Zero-point isotope shift between ¹³³Cs¹⁴N and ¹³³Cs¹⁵N

The ³Σ⁻ state of ¹³³Cs¹⁴N, not rotating and with electron spin ignored, is modelled in cm⁻¹ on the whole line by

H = −2.24887 d²/dx² + V, V = 7000y² + 100y³ + 100y⁴ − 100y⁵, y = 1 − e⁻ˣ < 1.

Here x = 1.3(r − 2.781) for a bond length r in Å, and the reduced mass 12.6683 u gives the kinetic coefficient K = 2.24887. V was fitted to B3LYP/def2-TZVPP energies from 2.44 to 3.44 Å (rms error 3 cm⁻¹ about its unrounded minimum) and made to keep a single well outside that range; the rounded numbers define H.

For ¹³³Cs¹⁵N (reduced mass 13.4788 u) V is the same and K = 2.11364. With E(K) the lowest eigenvalue, bound Δ = E(2.24887) − E(2.11364), and the rms spread of r in ¹³³Cs¹⁴N. All claims are about this model, not about experiment.

Bounds, including derived ones and any figure marked "at least", are rounded outwards (lower ones down, upper ones up). Percentages of Δ come from the printed bounds, and ⟨V⟩ is the printed upper bound less the kinetic energy.

Sturm's theorem gives V ≥ 6981.4y², a Morse curve, so at each K used below

E(K) ≥ √(6981.4K) − K/4.

This is 124.738 for ¹³³Cs¹⁴N and 120.946 for ¹³³Cs¹⁵N. The state exp(−px − be⁻ˣ) has kinetic energy Kp/2. For ¹³³Cs¹⁴N, p = 55.31 and b = 55.8 give 62.192500 and ⟨V⟩ ≈ 62.744872, so E ≤ 124.937372, with energy variance 0.03223. For ¹³³Cs¹⁵N, p = 57.11 and b = 57.6 give 60.354990 and ⟨V⟩ ≈ 60.783457, so E ≤ 121.138447, with energy variance 0.04298. From V ≥ 7000(y + 0.0004)² − 1, the next levels are at least 370.4 and 359.3. Temple's inequality subtracts 0.03223/245.46 and 0.04298/238.16, leaving the lower bounds 124.937239 and 121.138265.

Subtracting gives 3.59 ≤ Δ ≤ 4.00 with the Morse bound. But H is linear in K, so E(K) is concave, and the slope Δ/0.13523 lies between those of chords reaching a distance h further out on either side, to fictitious masses. Errors in E are then multiplied by 0.13523/h, while curvature costs more as h grows. With h = 0.3, the Morse formula gives E(2.54887) ≥ 132.759 and E(1.81364) ≥ 112.071, so

(132.759 − 124.937372)/0.3 ≤ Δ/0.13523 ≤ (121.138447 − 112.071)/0.3, or 3.52 ≤ Δ ≤ 4.09.

The table repeats this with three grades of bound on E, each also calculated at the fictitious masses. The last multiplies the trial state by a sextic in y (4 ms per mass), which gives [124.9373249, 124.9373250] and [121.1383842, 121.1383843] for the two real ones.

Δ from | Morse | Temple | Temple, 7 functions
subtraction | [3.59, 4.00] | [3.79879, 3.79911] | [3.7989406, 3.7989408]
h = 1 | [3.3, 4.5] | [3.3, 4.5] | [3.3, 4.5]
h = 0.3 | [3.52, 4.09] | [3.62, 4.01] | [3.62, 4.01]
h = 0.08 | [3.36, 4.22] | [3.70, 3.90] | [3.70, 3.90]
h = 0.02 | [2.3, 5.2] | [3.73, 3.87] | [3.73, 3.87]
h = 0.004 | [−4, 11] | [3.73, 3.87] | [3.73, 3.87]

With the Morse bound, subtraction (11% of Δ) beats the best chords (15%, at h = 0.3). With Temple's, subtraction (0.0084% of Δ) beats the best chords (3.7%, at h = 0.02). With 7 functions, subtraction (5.3×10⁻⁶% of Δ) beats the best chords (3.7%, at h = 0.02). The table's best ends give 3.7989406 ≤ Δ ≤ 3.7989408 cm⁻¹. The harmonic rule √7000·(√2.24887 − √2.11364) = 3.83081 is too high by at least 0.031; less the Morse term 0.13523/4 it is 3.79700, too low by at least 0.0019.

The slope dE/dK is ⟨−d²/dx²⟩. Chords to K = 2.24887 ± 0.002, with 11 functions, put it between 27.6537 and 27.6662, so Heisenberg's inequality gives Var x ≥ 1/(4·27.6662). In the other direction, the sum rule Σₙ(Eₙ − E₀)|x₀ₙ|² = 2.24887 gives Var x ≤ 2.24887/(E₁ − E₀). From V ≥ 7000(y + 0.0005)² − 1, E₂ ≥ 612, and Lehmann's method with 10 functions proves E₁ − E₀ ≥ 246.622. Dividing by the scale 1.3 Å⁻¹, the rms spread of r in ¹³³Cs¹⁴N lies in [7.312, 7.346] pm. A grid solution has 7.329 pm, with 0.89% of the sum rule beyond n = 1 (both uncertified). The harmonic value 7.2821 pm is too low by at least 0.029 pm.

Gaps and ratios use the printed bounds unless stated. Intermediate decimals and uncertified values are each rounded from full precision, but the Morse term is subtracted from the harmonic rule as printed.